Freezing one spin at a time: a lower bound for a 15-site piece of the square lattice in the Hubbard model

The sites, with one orbital each, lie on a square grid:

 1   2   3   4   5   6
 7   8       9  10  11  12
                13  14  15

The 19 nearest-neighbour bonds are 1–2–3–4–5–6, 7–8, 9–10–11–12, 13–14–15, 1–7, 2–8, 4–9, 5–10, 6–11, 10–13, 11–14 and 12–15. The Hamiltonian is H = −t Σ hᵢⱼ + U Σ nᵢ↑nᵢ↓, where hᵢⱼ = Σσ (c†ᵢσ cⱼσ + h.c.) hops along a bond. Here t = 1 and U = 1, so energies are in units of t.

We bound E₀, the lowest energy of this finite lattice model with 14 electrons, from below using only 15×15 matrices.

Bounds are rounded outwards (lower ones down, upper ones up), unless marked “about”. Gaps and percentages come from the printed numbers.

The one-electron levels are ±2.854, ±2.207, ±1.882, ±1.068, ±1, ±0.500, ±0.224 and 0, so 14 free electrons close a shell below a gap of 0.224. Minimizing the one-body part and the interaction separately gives about −19.47. From above, the best determinant found, which breaks spin symmetry with |n↑ − n↓| up to 0.55, gives −16.138 and a matrix-product state of bond dimension 200 gives E₀ ≤ −16.359, a correlation energy of 0.221.

Every multiplet has a state with seven electrons of each spin. Write H = H↑ + H↓, where H↑ has the up spins' one-body terms and half of the interaction. The down electrons don't move in H↑ (a Falicov–Kimball model), so its minimum is found by freezing them on seven sites, raising those by 0.5, and filling the lowest seven levels. H↓ has the same minimum. There are 6,435 patterns, in 4,719 symmetry classes, and all were bounded in interval arithmetic in 0.3 s. These are the lowest eight and the highest two. A bond is cut if just one of its ends holds a frozen electron.

frozen on | equivalent patterns | bonds cut | moving electrons there | energy ≥
{1, 5, 8, 9, 11, 13, 15} | 1 | 17 | 2.14 | −8.4684
{1, 3, 5, 8, 9, 11, 15} | 1 | 17 | 2.15 | −8.4683
{1, 3, 5, 8, 11, 13, 15} | 1 | 17 | 2.19 | −8.4541
{1, 3, 5, 8, 9, 11, 13} | 1 | 17 | 2.18 | −8.4539
{1, 3, 5, 8, 9, 13, 15} | 1 | 15 | 2.18 | −8.4516
{1, 3, 8, 9, 11, 13, 15} | 1 | 16 | 2.20 | −8.4456
{1, 4, 6, 8, 10, 12, 14} | 1 | 18 | 2.25 | −8.4344
{1, 3, 6, 8, 10, 12, 14} | 1 | 17 | 2.25 | −8.4314
{2, 3, 4, 12, 13, 14, 15} | 1 | 7 | 3.18 | −8.0634
{2, 3, 4, 6, 9, 10, 11} | 1 | 8 | 3.19 | −8.0618

With {1, 5, 8, 9, 11, 13, 15} frozen, the filled levels are −2.621, −2.037, −1.654, −0.947, −0.781, −0.340 and −0.087, and the next is 0.500. Before rounding, the filled levels add up to the table's first energy, so E₀ ≥ 2×(−8.4684) = −16.9368. That closes 81% of the distance from −19.47 to the upper bound and leaves 261% of the correlation energy.

Nothing yet makes the frozen and the moving electrons share one density, as the two spins do at Sᶻ = 0 in any multiplet. Adding Σ wᵢ(nᵢ↑ − nᵢ↓) to H↑ and subtracting it from H↓ leaves H unchanged, and keeps the halves mirror images. A moving electron now pays wᵢ and a frozen one −wᵢ. The table gives mean densities per spin and site for the pattern above, each rounded on its own, and tuned values of w, with w₁ = 0.

equivalent sites | frozen | moving | trial state | w
1, 8 | 1 | 0.22 | 0.27 | 0
2 | 0 | 0.58 | 0.49 | 0.08
3 | 0 | 0.48 | 0.50 | 0.09
4 | 0 | 0.60 | 0.50 | 0.09
5 | 1 | 0.33 | 0.50 | 0.05
6 | 0 | 0.63 | 0.50 | 0.08
7 | 0 | 0.62 | 0.48 | 0.07
9 | 1 | 0.33 | 0.50 | 0.09
10 | 0 | 0.63 | 0.50 | 0.08
11 | 1 | 0.35 | 0.50 | 0.05
12 | 0 | 0.66 | 0.50 | 0.07
13 | 1 | 0.37 | 0.50 | 0.09
14 | 0 | 0.65 | 0.50 | 0.07
15 | 1 | 0.34 | 0.50 | 0.06

lowest patterns now | bonds cut | filled levels' sum ≥ | Σw over the pattern | energy ≥
{1, 4, 6, 8, 10, 12, 14} | 18 | −7.9512 | 0.39 | −8.3412
{1, 3, 5, 8, 9, 13, 15} | 15 | −7.9592 | 0.38 | −8.3392
{1, 3, 4, 6, 8, 10, 13} | 13 | −7.9083 | 0.43 | −8.3383
{1, 2, 4, 6, 7, 10, 13} | 12 | −7.8480 | 0.49 | −8.3380
{1, 2, 4, 6, 10, 12, 14} | 17 | −7.8671 | 0.47 | −8.3371
{1, 3, 6, 8, 10, 12, 14} | 17 | −7.9464 | 0.39 | −8.3364

So E₀ ≥ 2×(−8.3412) = −16.6824, and the gap shrinks by 44%, to 146% of the correlation energy. For other U and electron numbers N the same steps give:

U | N | a lowest pattern at w = 0 | bonds cut | E₀ ≥ | with tuned w | E₀ ≤ (determinant)
−4 | 14 | {2, 4, 6, 7, 10, 12, 14} | 19 | −39.197 | −38.889 | −36.179
0.5 | 14 | {1, 3, 5, 8, 9, 11, 15} | 17 | −18.096 | −17.931 | −17.783
2 | 14 | {1, 5, 8, 9, 11, 13, 15} | 17 | −15.055 | −14.738 | −13.132
4 | 14 | {1, 3, 5, 8, 9, 13, 15} | 15 | −12.397 | −11.995 | −9.038
8 | 14 | {1, 3, 5, 8, 9, 13, 15} | 15 | −9.506 | −8.982 | −5.608
16 | 14 | {1, 3, 5, 8, 9, 13, 15} | 15 | −7.129 | −6.741 | −3.881
1 | 8 | {6, 9, 12, 13} | 8 | −15.484 | −15.233 | −14.971
1 | 10 | {1, 7, 8, 9, 12} | 6 | −16.841 | −16.585 | −16.309
1 | 12 | {1, 5, 8, 9, 12, 14} | 14 | −17.221 | −16.917 | −16.551
1 | 16 | {2, 3, 4, 6, 7, 10, 12, 14} | 17 | −15.937 | −15.683 | −15.138
1 | 18 | {2, 3, 4, 6, 7, 10, 11, 13, 15} | 14 | −14.221 | −13.917 | −13.551
1 | 20 | {2, 3, 4, 5, 6, 10, 11, 13, 14, 15} | 6 | −11.841 | −11.585 | −11.309